A strict-correlation bound on the ground state of four electrons hopping on 8 sites of a simple cubic lattice

A finite lattice model has four spin-polarized electrons, at most one per site. The sites are A (0,0,0), B (0,0,1), C (1,0,1), D (0,1,1), E (1,1,1), F (1,0,2), G (0,1,2), H (1,0,3). The softened Coulomb pair energy 500/√(r² + 9) is rounded to w = 158, 151, 144, 139, 134, 129, 115 at squared distances r² = 1, 2, 3, 4, 5, 6, 10. A trap 32r² around B gives the rounded site energies v = A 32, B 0, C 32, D 32, E 64, F 64, G 64, H 160. With n_i counting the particles on site i, the Hamiltonian is Ĥ = T + Σ v_i n_i + W, where W is the total repulsion and T hops with amplitude −t = −50 along the bonds AB, BC, BD, CE, CF, DE, DG, FH. E₀ is its lowest eigenvalue.

Bounds are rounded outwards (lower ones down, upper ones up). Gaps come from the printed numbers.

The pair energies are
    B   C   D   E   F   G   H
A 158 151 151 144 134 134 115
B     158 158 151 151 151 134
C         151 158 158 144 139
D             158 144 158 129
E                 151 151 134
F                     151 158
G                         144

Upper bounds. Without hopping, the best configuration (list of occupied sites) is ABCD, with repulsion 158 + 151 + 151 + 158 + 158 + 151 = 927 and site energy 96, so E₀ ≤ 1023. A trial vector from diagonalizing 70 states gives E₀ ≤ 843.043, with ⟨n⟩ = A 0.67, B 0.49, C 0.56, D 0.57, E 0.34, F 0.65, G 0.48, H 0.24. Gaps are relative to the 179.957 that hopping gains.

Lower bounds. For any potential u, Ĥ = (T + Σ (v_i + u_i) n_i) + (W − Σ u_i n_i). The first part describes free fermions, and is at least the sum of its lowest filled levels, which are rounded down here. The second is classical, and is at least its minimum over the 70 configurations.
1. Take u = 0. The filled levels sum to −89.687 − 8.067 − 3.800 + 54.676 = −46.878. The classical minimum is 822, at AEGH. So E₀ ≥ 775.122 (gap 38%).
2. Take u = −v, which leaves bare hopping. The filled levels sum to −117.813 − 64.589 − 38.707 − 21.221 = −242.330. The classical minimum is 927 + 96 = 1023, at ABCD. So E₀ ≥ 780.670 (gap 35%).
3. Take the mean field of the trial occupations, Σ_{j≠i} w_ij ⟨n_j⟩, rounded and shifted: u = (0, 63, 48, 41, 76, 20, 43, 35). The filled levels sum to −41.425 + 20.403 + 30.792 + 88.349 = 98.119. The classical minimum is 865 − 217 = 648, at BEGH. So E₀ ≥ 746.119 (gap 54%).
4. Maximize over u, which is Kohn–Sham theory with the strictly correlated functional, and round: u = (40, 73, 66, 66, 59, 51, 51, 0). The filled levels sum to −24.551 + 46.427 + 51.867 + 101.089 = 174.832. The classical minimum is 836 − 172 = 664, at ABEH (tied with 10 others). So E₀ ≥ 838.832 (gap 2.3%).

Before u is rounded, mixtures of the free ground states and of the classical minima share one density, A 0.65, B 0.50, C 0.56, D 0.56, E 0.35, F 0.64, G 0.48, H 0.26 (uncertified). The determinant of the filled levels is itself a trial state, with energy at most 843.3. The gap of 4.211 has two sources: the trial vector lies 0.234 above step 4's sum of levels and 3.977 above its classical minimum. Eight of the vector's likeliest configurations are
configuration | repulsion W | Σu | W − Σu above its minimum | probability
ACDF | 151 + 151 + 134 + 151 + 158 + 144 = 889 | 223 | 2 | 0.108
ACFG | 151 + 134 + 134 + 158 + 144 + 151 = 872 | 208 | 0 | 0.065
BCDF | 158 + 158 + 151 + 151 + 158 + 144 = 920 | 256 | 0 | 0.057
ABFG | 158 + 134 + 134 + 151 + 151 + 151 = 879 | 215 | 0 | 0.054
ACDH | 151 + 151 + 115 + 151 + 139 + 129 = 836 | 172 | 0 | 0.051
AEFG | 144 + 134 + 134 + 151 + 151 + 151 = 865 | 201 | 0 | 0.050
ABDF | 158 + 151 + 134 + 158 + 151 + 144 = 896 | 230 | 2 | 0.048
ADEF | 151 + 144 + 134 + 158 + 144 + 151 = 882 | 216 | 2 | 0.044

Changing the hopping, with u optimized anew and each gap relative to that hopping's gain:
t | E₀ ≥, with u = 0 | E₀ ≥, best u | E₀ ≤ | gap
3 | 916.8 | 1017.19 | 1018.12 | 19%
10 | 907.0 | 997.44 | 999.96 | 11%
30 | 852.8 | 927.33 | 930.80 | 3.8%
50 | 775.1 | 838.832 | 843.043 | 2.3%
100 | 545.0 | 601.47 | 606.83 | 1.3%
300 | −413.8 | −364.60 | −358.15 | 0.47%